# A lower bound from separate bonds, with squares for the couplings between them: 6 electrons in 6 orbitals of the molecule CCC=NC

The molecule C₄H₉N (SMILES CCC=NC, with its heavy atoms numbered from the left). Bond lengths in Å: C3–N 1.25; N–C5 1.43; C5–H14 1.10. We keep 6 electrons in 6 atom-centred combinations of RHF/6-31G* orbitals, and freeze the other 34. They are 1 = sp(C5→H14), 2 = s(H14), 3 = p(C3), 4 = p(N), 5 = sp(N→C5), 6 = sp(C5→N). Only the Coulomb integrals (pp|qq) and the larger exchange integrals (pq|pq) are kept, and the mean field of the others is included in h.

H = Σ h_pq E_pq + ½ Σ (pq|rs) (E_pq E_rs − δ_qr E_ps), where E_pq = a†_p↑ a_q↑ + a†_p↓ a_q↓. It is defined by these rounded integrals, in units of 5 millihartree, with h_pq = h_qp and (pq|rs) = (qp|rs) = (rs|pq). Any others are zero.
h11 = −493, h22 = −385, h33 = −348, h44 = −505, h55 = −587, h66 = −518, h12 = −81, h15 = −11, h16 = −13, h25 = −8, h26 = −6, h34 = −36, h56 = −95
(11|11) = 159, (11|22) = 98, (11|33) = 45, (11|44) = 63, (11|55) = 78, (11|66) = 128, (22|22) = 162, (22|33) = 41, (22|44) = 47, (22|55) = 53, (22|66) = 74, (33|33) = 122, (33|44) = 73, (33|55) = 69, (33|66) = 50, (44|44) = 144, (44|55) = 143, (44|66) = 80, (55|55) = 193, (55|66) = 106, (66|66) = 155
(16|16) = 13, (45|45) = 14

Proved bounds are rounded outwards, the gaps between them come from the printed numbers, and a number after “at most” is rounded up. Means, estimates and other approximate numbers below are rounded one at a time, so a list of them can miss its exact total in the last digit, and one that shows as zero may just be small. The bounds and gains that are used to compare choices come from unrounded coefficients, so a proof with rounded ones can differ from them. Choices that are combined are tuned again together, so their gains do not simply add.

The aim is to bound the lowest energy E of 6 electrons from below, while solving nothing larger than two orbitals. Write E12 for E_pq with p = 1 and q = 2, n1 = E11, T12 = E12 + E21, d1 = n1 (n1 − 1)/2 for double occupation, and |X|² = X†X.

An exchange integral K = (pq|pq) contributes −½ K n_p n_q − 2K S_p·S_q + K P_pq to H, where S_p is the spin in orbital p and P_pq = (E_pq² + E_qp²)/2 moves a pair. Between fragments, count its first term as part of the Coulomb repulsion.

## Choosing the fragments

Keep together pairs of orbitals that form bonds in the Hartree–Fock state, and give each fragment the number of electrons that it has there, rounded:
A: orbitals 1 and 2, joined by h12 = −81, with two electrons
B: orbitals 3 and 4, joined by h34 = −36, with two electrons
C: orbitals 5 and 6, joined by h56 = −95, with two electrons
Solving each bond in the mean field of the rest gives occupations near m = (1.1, 0.9, 0.9, 1.1, 1.1, 0.9). The potential that these put on each orbital from the other fragments is (304.95, 213.5, 207.3, 333.2, 345.2, 333.25). Measure each fragment's excess of electrons Q, and each bond's dipole D, from them:
QA = n1 + n2 − 2, QB = n3 + n4 − 2, QC = n5 + n6 − 2
DA = (n1 − n2)/2 − 0.1, DB = (n3 − n4)/2 + 0.1, DC = (n5 − n6)/2 − 0.1

Then, with the mean field's double counting as the constant,
H = −880.165 + HA + HB + HC + W − 11 T15 − 13 T16 − 8 T25 − 6 T26 − 26 S1·S6 + 13 P16 − 28 S4·S5 + 14 P45
HA = −188.05 n1 − 171.5 n2 + 159 d1 + 162 d2 + 98 n1 n2 − 81 T12
HB = −140.7 n3 − 171.8 n4 + 122 d3 + 144 d4 + 73 n3 n4 − 36 T34
HC = −241.8 n5 − 184.75 n6 + 193 d5 + 155 d6 + 106 n5 n6 − 95 T56
W = 49 QA QB + 81.625 QA QC − 12 QA DB − 32.25 QA DC + 83.75 QB QC + 10 QB DA + 37.5 QB DC + 36.25 QC DA − 48.5 QC DB − 12 DA DB − 22.5 DA DC − 37 DB DC

## A trial state

Each bond's lowest singlet comes from a 3 × 3 matrix. With the electrons created in the order of their orbitals, up before down, the fragments' states are close to
φA = 45|20⟩ + 50|↑↓⟩ − 50|↓↑⟩ + 38|02⟩, with ⟨HA⟩ ≈ −395.95 and ⟨DA²⟩ ≈ 0.41
φB = 28|20⟩ + 50|↑↓⟩ − 50|↓↑⟩ + 40|02⟩, with ⟨HB⟩ ≈ −288.66 and ⟨DB²⟩ ≈ 0.31
φC = 49|20⟩ + 50|↑↓⟩ − 50|↓↑⟩ + 36|02⟩, with ⟨HC⟩ ≈ −482.17 and ⟨DC²⟩ ≈ 0.41
From the unrounded means, their product Φ has an energy of about −2046.92. Mixing in a little of what the couplings do to it, in amounts that are tuned numerically with the whole of H, gives
ψ = (1 + 0.04 DA DB + 0.05 DA DC + 0.1 DB DC + 0.03 E15 + 0.03 E16 + 0.01 E25 + 0.02 E61 + 0.02 E62) Φ
and summing exactly over its determinants shows that E ≤ −2047.82.

## A first bound

Each T lies between −2 and 2, so the hops between fragments contribute at least −76. Each P_pq − 2 S_p·S_q is at least −1, as its two parts act on different occupations, so the exchange contributes at least −27. W has only cross terms, and since 2xy ≥ −x² − y², it becomes a sum of squares once enough of each Q² and D² is added. What is added is subtracted from that fragment's Hamiltonian. The amounts are tuned numerically. A Q² costs nothing so long as the fragment still prefers its own number of electrons, but a D² costs its mean value, so the tuning keeps those small.

Completing squares exactly, with the last Q eliminated, confirms that
W + 91.6 QA² + 65.9 QB² + 112.5 QC² + 17.4 DA² + 32.6 DB² + 43.3 DC² ≥ 0.
Subtract from each fragment's Hamiltonian all the terms that were added for it to complete squares, and also μQ, with μ = −17, which changes nothing as the Q add up to zero. Its lowest levels with each number of electrons, rounded down, are then these.

| fragment | 0 | 1 | 2 | 3 | 4 |
| --- | --- | --- | --- | --- | --- |
| A | −400.58 | −374.17 | −403.23 | −343.35 | −338.68 |
| B | −297.93 | −285.67 | −300.28 | −283.15 | −296.93 |
| C | −484.44 | −452.07 | −501.02 | −455.73 | −497.54 |

Adding the lowest of each gives E ≥ −880.165 − 76 − 27 − 403.23 − 300.28 − 501.02 = −2187.695.

The lower bound is at most 139.88 below the upper bound. Evaluating each nonnegative part in ψ shows where that slack lies.

| part | slack |
| --- | --- |
| the bound on the hops | 75.47 |
| the bound on the exchange | 27.02 |
| the quadratic form | 33.80 |
| fragment A, above its lowest level | 0.42 |
| fragment B, above its lowest level | 1.62 |
| fragment C, above its lowest level | 1.54 |
| rounding of the total and of the rows above | 0.01 |

## What to improve

The couplings lower the energy from Φ to ψ by only about 0.90, as they act at second order, while this bound pays for them at first order. The cure is to use squares whose large part gives zero on Φ.

For the hops, it may help to use each bond's bonding and antibonding orbitals, which are nearly full and nearly empty unless the bond is stretched. Name them after the bond, with a star for antibonding. Before normalizing, simple ones are
A = (1, 1) and A* = (1, −1) on orbitals 1 and 2, with ⟨nA*⟩ ≈ 0.02 in φA
B = (1, 1) and B* = (1, −1) on orbitals 3 and 4, with ⟨nB*⟩ ≈ 0.08 in φB
C = (1, 1) and C* = (1, −1) on orbitals 5 and 6, with ⟨nC*⟩ ≈ 0.02 in φC
Between the normalized orbitals, the hops are
−19 T(A, C) − 5 T(A*, C) + 2 T(A*, C*)

With the best coefficients, better squares would gain this much (computed, not proved).

| better squares for | gain |
| --- | --- |
| the hops as they stand | 47.85 |
| the hops in terms of bonding and antibonding orbitals | 73.92 |
| the exchange | 21.60 |
| the dipoles | 33.89 |

Combined with the exchange and the dipoles, the two ways of treating the hops would gain about 103.38 and 131.21 in all, when tuned together. Treat the hops in terms of bonding and antibonding orbitals, the exchange and the dipoles.

Besides rounding, two things can make a proof fall short: its tuning leaves safety margins, and it doesn't split a coupling between two fragments if either unrounded part would be under a fifth of it.

## Squares for the hops that Pauli's principle blocks

A hop τ T between two nearly full orbitals p and q can hardly act. Summing over spin, |α a_p† − τ a_q†|²/α = τ T_pq + α (2 − n_p) + (τ²/α)(2 − n_q), in which both new terms nearly vanish on Φ. Between two nearly empty orbitals, use |α a_p + τ a_q|²/α in the same way. With α tuned, and rounding up,
−19 T(A, C) + 22.1(2 − nA) + 16.34(2 − nC) ≥ 0
2 T(A*, C*) + 2.3 nA* + 1.74 nC* ≥ 0

## Squares for the charge transfer

Let [Q > 0] and [Q < 0] project on too many and too few electrons in the fragment of orbital p. Removing an electron from p either starts from Q > 0 or ends at Q < 0, so, summing over spin,
|α a_p [Q > 0] + τ a_q|²/α + |α′ a_p† [Q < 0] − τ a_q†|²/α′ = τ T_pq + α n_p [Q > 0] + (τ²/α) n_q + α′ (2 − n_p) [Q < 0] + (τ²/α′)(2 − n_q).
The terms with α and α′ act only on ionized fragments, whose levels have room to come down. A hop's coefficient can be split into a part τ for each of its ends, to use the room in both fragments. With tuned values, and rounding up,
−5 T(A*, C) + 62 nA* [QA > 0] + 0.41 nC + 15(2 − nA*) [QA < 0] + 1.67(2 − nC) ≥ 0

## Squares for the exchange

The spin S_p of one orbital in a bond turns the bond's singlet into its triplet. So does the anti-Hermitian spin current S_pq − S_qp, where S_pq = ½ a_p† σ a_q with σ the Pauli matrices. A combination Y of the two annihilates the singlet if, apart from its sign, the current's coefficient is the covalent amplitude divided by the sum of the ionic ones. Rounding that gives
Y1 = S1 − 0.6(S12 − S21)
Y5 = S5 − 0.59(S56 − S65)
Y6 = S6 + 0.59(S56 − S65)

For a spin S_r in another fragment, summing over components, |α Y_p + ½ τ S_r|²/α = τ S_p·S_r + α |Y_p|² + (τ²/4α) S_r², and α can grow until an excited level of p's fragment comes down to its ground state. With tuned values, and rounding up,
−17 S1·S6 + 56|Y1|² + 1.3 S6² ≥ 0
−9 S1·S6 + 27|Y6|² + 0.75 S1² ≥ 0
−28 S4·S5 + 89|Y5|² + 2.21 S4² ≥ 0

Removing a pair from orbital p, with b_p = a_p↓ a_p↑, either starts from Q > 0 in its fragment or ends at Q < −1. With brackets for the projectors on these, and e_p = 1 − n_p + d_p for an empty orbital, the squares |α b_p [Q > 0] + τ b_q|²/α + |α′ b_p† [Q < −1] + τ b_q†|²/α′ give, after rounding up,
8 P16 + 39 d1 [QA > 0] + 1.65 d6 + 116 e1 [QA < −1] + 0.56 e6 ≥ 0
5 P16 + 45 d6 [QC > 0] + 0.56 d1 + 61 e6 [QC < −1] + 0.41 e1 ≥ 0
3 P45 + 33 d4 [QB > 0] + 0.28 d5 + 12 e4 [QB < −1] + 0.75 e5 ≥ 0
11 P45 + 90 d5 [QC > 0] + 1.35 d4 + 89 e5 [QC < −1] + 1.36 e4 ≥ 0

## Squares for the dispersion

Give half of each product of two dipoles to each of its bonds. The terms of W with a dipole are then Σ D V, where the fields are
VA = 10 QB + 36.25 QC − 6 DB − 11.25 DC
VB = −12 QA − 48.5 QC − 6 DA − 18.5 DC
VC = −32.25 QA + 37.5 QB − 11.25 DA − 18.5 DB
D doesn't vanish on a bond's state φ, but the anti-Hermitian current E_pq − E_qp excites φ in nearly the same way. So R = D + y (E_pq − E_qp) nearly annihilates it, when y minimizes the length of Rφ:
RA = DA − 0.41(E12 − E21), with ⟨|RA|²⟩ ≈ 0.001 in φA
RB = DB − 0.34(E34 − E43), with ⟨|RB|²⟩ ≈ 0.002 in φB
RC = DC − 0.42(E56 − E65), with ⟨|RC|²⟩ ≈ 0.001 in φC
The current drops out of the cross term of the square w |R + V/2w|² = w |R|² + D V + V²/4w, because it commutes with V. That replaces D V by −V²/4w, a polarization energy, and subtracts w |R|² from the bond's Hamiltonian. So w can grow until that brings one of the bond's other levels down to φ. Tuning all the coefficients together gives w = 50.8 for A, w = 58.6 for B and w = 79 for C. What is left of W is its terms with two Q, which we call W′.

## The improved bound

Completing squares exactly, with the last Q eliminated, confirms that
W′ − VA²/203.2 − VB²/234.4 − VC²/316 + 39.5 QA² + 57.6 QB² + 62.6 QC² + 2.5 DA² + 3.4 DB² + 3.5 DC² ≥ 0.
Subtract from each fragment's Hamiltonian all the terms that were added for it to complete squares, and also μQ, with μ = −22, which changes nothing as the Q add up to zero. Its lowest levels with each number of electrons, rounded down, are then these.

| fragment | 0 | 1 | 2 | 3 | 4 |
| --- | --- | --- | --- | --- | --- |
| A | −393.15 | −395.73 | −398.19 | −395.15 | −288.80 |
| B | −288.38 | −278.93 | −291.66 | −288.03 | −288.37 |
| C | −482.56 | −479.23 | −486.64 | −485.67 | −429.56 |

Adding the lowest of each gives E ≥ −880.165 − 398.19 − 291.66 − 486.64 = −2056.655.

The lower bound is at most 8.84 below the upper bound. Evaluating each nonnegative part in ψ shows where that slack lies.

| part | slack |
| --- | --- |
| the squares for T(A, C) | 0.81 |
| the squares for T(A*, C) | 0.49 |
| the squares for T(A*, C*) | 0.10 |
| the squares for S1·S6 | 0.93 |
| the squares for P16 | 0.66 |
| the squares for S4·S5 | 1.17 |
| the squares for P45 | 0.67 |
| the square with RA | 0.20 |
| the square with RB | 0.40 |
| the square with RC | 0.18 |
| the quadratic form | 2.00 |
| fragment A, above its lowest level | 0.22 |
| fragment B, above its lowest level | 0.30 |
| fragment C, above its lowest level | 0.71 |

## Result

So, rounding outwards, −2056.66 ≤ E ≤ −2047.82 is proved for this Hamiltonian. The window is 8.84 wide (about 44 millihartree). Diagonalizing in floating point gives E ≈ −2048.43, which isn't part of the proof.

# The same method for 6 electrons in 6 orbitals of the molecule CCC=NC with its N–C5 bond stretched to 1.65 Å

The molecule C₄H₉N (SMILES CCC=NC, with its heavy atoms numbered from the left), with its N–C5 bond stretched from 1.43 to 1.65 Å. Bond lengths in Å: C3–N 1.25; C5–H14 1.10. We keep 6 electrons in 6 atom-centred combinations of RHF/6-31G* orbitals, and freeze the other 34. They are 1 = sp(C5→H14), 2 = s(H14), 3 = p(C3), 4 = p(N), 5 = sp(N→C5), 6 = sp(C5→N). Only the Coulomb integrals (pp|qq) and the larger exchange integrals (pq|pq) are kept, and the mean field of the others is included in h. Off-diagonal elements of h that are smaller than 20 millihartree are dropped.

H = Σ h_pq E_pq + ½ Σ (pq|rs) (E_pq E_rs − δ_qr E_ps), where E_pq = a†_p↑ a_q↑ + a†_p↓ a_q↓. It is defined by these rounded integrals, in units of 5 millihartree, with h_pq = h_qp and (pq|rs) = (qp|rs) = (rs|pq). Any others are zero.
h11 = −473, h22 = −373, h33 = −338, h44 = −481, h55 = −545, h66 = −489, h12 = −80, h15 = −10, h16 = −13, h25 = −5, h34 = −35, h56 = −64
(11|11) = 159, (11|22) = 99, (11|33) = 41, (11|44) = 57, (11|55) = 69, (11|66) = 124, (22|22) = 162, (22|33) = 37, (22|44) = 43, (22|55) = 49, (22|66) = 73, (33|33) = 123, (33|44) = 73, (33|55) = 69, (33|66) = 46, (44|44) = 144, (44|55) = 138, (44|66) = 71, (55|55) = 176, (55|66) = 91, (66|66) = 145
(16|16) = 12, (45|45) = 12

The aim is to bound the lowest energy E of 6 electrons from below, while solving nothing larger than two orbitals.

## Choosing the fragments

Keep together pairs of orbitals that form bonds in the Hartree–Fock state, and give each fragment the number of electrons that it has there, rounded:
A: orbitals 1 and 2, joined by h12 = −80, with two electrons
B: orbitals 3 and 4, joined by h34 = −35, with two electrons
C: orbitals 5 and 6, joined by h56 = −64, with two electrons
Solving each bond in the mean field of the rest gives occupations near m = (1.1, 0.9, 0.9, 1.1, 1.1, 0.9). The potential that these put on each orbital from the other fragments is (281.7, 200.2, 195.7, 310.5, 327.3, 315). Measure each fragment's excess of electrons Q, and each bond's dipole D, from them:
QA = n1 + n2 − 2, QB = n3 + n4 − 2, QC = n5 + n6 − 2
DA = (n1 − n2)/2 − 0.1, DB = (n3 − n4)/2 + 0.1, DC = (n5 − n6)/2 − 0.1

Then, with the mean field's double counting as the constant,
H = −825.63 + HA + HB + HC + W − 10 T15 − 13 T16 − 5 T25 − 24 S1·S6 + 12 P16 − 24 S4·S5 + 12 P45
HA = −191.3 n1 − 172.8 n2 + 159 d1 + 162 d2 + 99 n1 n2 − 80 T12
HB = −142.3 n3 − 170.5 n4 + 123 d3 + 144 d4 + 73 n3 n4 − 35 T34
HC = −217.7 n5 − 174 n6 + 176 d5 + 145 d6 + 91 n5 n6 − 64 T56
W = 44.5 QA QB + 77.25 QA QC − 11 QA DB − 36.5 QA DC + 79.5 QB QC + 9 QB DA + 42 QB DC + 32.5 QC DA − 44 QC DB − 10 DA DB − 25 DA DC − 38 DB DC

## A trial state

Each bond's lowest singlet comes from a 3 × 3 matrix. With the electrons created in the order of their orbitals, up before down, the fragments' states are close to
φA = 46|20⟩ + 50|↑↓⟩ − 50|↓↑⟩ + 37|02⟩, with ⟨HA⟩ ≈ −398.11 and ⟨DA²⟩ ≈ 0.40
φB = 28|20⟩ + 50|↑↓⟩ − 50|↓↑⟩ + 39|02⟩, with ⟨HB⟩ ≈ −286.70 and ⟨DB²⟩ ≈ 0.31
φC = 45|20⟩ + 50|↑↓⟩ − 50|↓↑⟩ + 32|02⟩, with ⟨HC⟩ ≈ −400.33 and ⟨DC²⟩ ≈ 0.36
From the unrounded means, their product Φ has an energy of about −1910.76. Mixing in a little of what the couplings do to it, in amounts that are tuned numerically with the whole of H, gives
ψ = (1 + 0.04 DA DB + 0.07 DA DC + 0.12 DB DC + 0.03 E15 + 0.05 E16 − 0.02 E26 + 0.02 E51 + 0.02 E52 + 0.02 E61) Φ
and summing exactly over its determinants shows that E ≤ −1912.31.

## A first bound

Each T lies between −2 and 2, so the hops between fragments contribute at least −56. Each P_pq − 2 S_p·S_q is at least −1, as its two parts act on different occupations, so the exchange contributes at least −24.

Completing squares exactly, with the last Q eliminated, confirms that
W + 92.2 QA² + 65.4 QB² + 87.9 QC² + 16.9 DA² + 32.8 DB² + 48 DC² ≥ 0.
Subtract from each fragment's Hamiltonian all the terms that were added for it to complete squares, and also μQ, with μ = −17, which changes nothing as the Q add up to zero. Its lowest levels with each number of electrons, rounded down, are then these.

| fragment | 0 | 1 | 2 | 3 | 4 |
| --- | --- | --- | --- | --- | --- |
| A | −402.97 | −376.01 | −405.17 | −347.76 | −346.17 |
| B | −295.93 | −283.97 | −298.23 | −281.63 | −294.53 |
| C | −386.08 | −379.47 | −420.02 | −392.45 | −416.48 |

Adding the lowest of each gives E ≥ −825.63 − 56 − 24 − 405.17 − 298.23 − 420.02 = −2029.05.

The lower bound is at most 116.74 below the upper bound.

| part | slack |
| --- | --- |
| the bound on the hops | 54.48 |
| the bound on the exchange | 24.01 |
| the quadratic form | 33.19 |
| fragment A, above its lowest level | 0.67 |
| fragment B, above its lowest level | 1.67 |
| fragment C, above its lowest level | 2.71 |
| rounding of the total and of the rows above | 0.01 |

## What to improve

The couplings lower the energy from Φ to ψ by only about 1.55, as they act at second order, while this bound pays for them at first order.

For the hops, it may help to use each bond's bonding and antibonding orbitals, which are nearly full and nearly empty unless the bond is stretched. Before normalizing, simple ones are
A = (1, 1) and A* = (1, −1) on orbitals 1 and 2, with ⟨nA*⟩ ≈ 0.02 in φA
B = (1, 1) and B* = (1, −1) on orbitals 3 and 4, with ⟨nB*⟩ ≈ 0.08 in φB
C = (1, 1) and C* = (1, −1) on orbitals 5 and 6, with ⟨nC*⟩ ≈ 0.04 in φC
Between the normalized orbitals, the hops are
−14 T(A, C) − T(A, C*) − 9 T(A*, C) + 4 T(A*, C*)

With the best coefficients, better squares would gain this much (computed, not proved).

| better squares for | gain |
| --- | --- |
| the hops as they stand | 36.14 |
| the hops in terms of bonding and antibonding orbitals | 52.37 |
| the exchange | 17.82 |
| the dipoles | 34.58 |

Combined with the exchange and the dipoles, the two ways of treating the hops would gain about 90.47 and 106.23 in all, when tuned together. Treat the hops in terms of bonding and antibonding orbitals, the exchange and the dipoles.

## Squares for the hops that Pauli's principle blocks

With α tuned, and rounding up,
−14 T(A, C) + 19.6(2 − nA) + 10(2 − nC) ≥ 0
4 T(A*, C*) + 6 nA* + 2.67 nC* ≥ 0

## Squares for the charge transfer

With tuned values, and rounding up,
−T(A, C*) + 3 nA [QA > 0] + 0.34 nC* + 9(2 − nA) [QA < 0] + 0.12(2 − nC*) ≥ 0
−9 T(A*, C) + 71 nA* [QA > 0] + 1.15 nC + 16.8(2 − nA*) [QA < 0] + 4.83(2 − nC) ≥ 0

## Squares for the exchange

The spin S_p of one orbital in a bond turns the bond's singlet into its triplet. So does the anti-Hermitian spin current S_pq − S_qp, where S_pq = ½ a_p† σ a_q with σ the Pauli matrices. A combination Y of the two annihilates the singlet if, apart from its sign, the current's coefficient is the covalent amplitude divided by the sum of the ionic ones. Rounding that gives
Y1 = S1 − 0.6(S12 − S21)
Y4 = S4 + 0.75(S34 − S43)
Y5 = S5 − 0.65(S56 − S65)
Y6 = S6 + 0.65(S56 − S65)

With tuned values, and rounding up,
−16 S1·S6 + 36|Y1|² + 1.78 S6² ≥ 0
−8 S1·S6 + 17|Y6|² + 0.95 S1² ≥ 0
−8 S4·S5 + 19|Y4|² + 0.85 S5² ≥ 0
−16 S4·S5 + 35|Y5|² + 1.83 S4² ≥ 0

Removing a pair from orbital p, with b_p = a_p↓ a_p↑, either starts from Q > 0 in its fragment or ends at Q < −1. With brackets for the projectors on these, and e_p = 1 − n_p + d_p for an empty orbital, the squares |α b_p [Q > 0] + τ b_q|²/α + |α′ b_p† [Q < −1] + τ b_q†|²/α′ give
8 P16 + 19.2 d1 [QA > 0] + 3.34 d6 + 99 e1 [QA < −1] + 0.65 e6 ≥ 0
4 P16 + 30 d6 [QC > 0] + 0.54 d1 + 44 e6 [QC < −1] + 0.37 e1 ≥ 0
5 P45 + 31 d4 [QB > 0] + 0.81 d5 + 18 e4 [QB < −1] + 1.39 e5 ≥ 0
7 P45 + 49 d5 [QC > 0] + d4 + 65 e5 [QC < −1] + 0.76 e4 ≥ 0

## Squares for the dispersion

The terms of W with a dipole are then Σ D V, where the fields are
VA = 9 QB + 32.5 QC − 5 DB − 12.5 DC
VB = −11 QA − 44 QC − 5 DA − 19 DC
VC = −36.5 QA + 42 QB − 12.5 DA − 19 DB
D doesn't vanish on a bond's state φ, but the anti-Hermitian current E_pq − E_qp excites φ in nearly the same way. So R = D + y (E_pq − E_qp) nearly annihilates it, when y minimizes the length of Rφ:
RA = DA − 0.41(E12 − E21), with ⟨|RA|²⟩ ≈ 0.000 in φA
RB = DB − 0.33(E34 − E43), with ⟨|RB|²⟩ ≈ 0.002 in φB
RC = DC − 0.38(E56 − E65), with ⟨|RC|²⟩ ≈ 0.002 in φC
Tuning all the coefficients together gives w = 48.7 for A, w = 57.8 for B and w = 76.8 for C.

## The improved bound

Completing squares exactly, with the last Q eliminated, confirms that
W′ − VA²/194.8 − VB²/231.2 − VC²/307.2 + 41.5 QA² + 56.7 QB² + 55.6 QC² + 2.8 DA² + 3.9 DB² + 3.8 DC² ≥ 0.
Subtract from each fragment's Hamiltonian all the terms that were added for it to complete squares, and also μQ, with μ = −20, which changes nothing as the Q add up to zero. Its lowest levels with each number of electrons, rounded down, are then these.

| fragment | 0 | 1 | 2 | 3 | 4 |
| --- | --- | --- | --- | --- | --- |
| A | −396.69 | −399.19 | −400.53 | −397.36 | −317.46 |
| B | −286.18 | −287.88 | −289.39 | −288.25 | −286.02 |
| C | −404.15 | −385.85 | −407.72 | −406.14 | −373.08 |

Adding the lowest of each gives E ≥ −825.63 − 400.53 − 289.39 − 407.72 = −1923.27.

The lower bound is at most 10.96 below the upper bound.

| part | slack |
| --- | --- |
| the squares for T(A, C) | 1.04 |
| the squares for T(A, C*) | 0.25 |
| the squares for T(A*, C) | 1.16 |
| the squares for T(A*, C*) | 0.33 |
| the squares for S1·S6 | 1.29 |
| the squares for P16 | 0.84 |
| the squares for S4·S5 | 1.39 |
| the squares for P45 | 0.68 |
| the square with RA | 0.16 |
| the square with RB | 0.34 |
| the square with RC | 0.24 |
| the quadratic form | 2.17 |
| fragment A, above its lowest level | 0.21 |
| fragment B, above its lowest level | 0.21 |
| fragment C, above its lowest level | 0.64 |
| rounding of the total and of the rows above | 0.01 |

## Result

So −1923.27 ≤ E ≤ −1912.31 is proved for this Hamiltonian. The window is 10.96 wide (about 55 millihartree). Diagonalizing in floating point gives E ≈ −1912.93, which isn't part of the proof.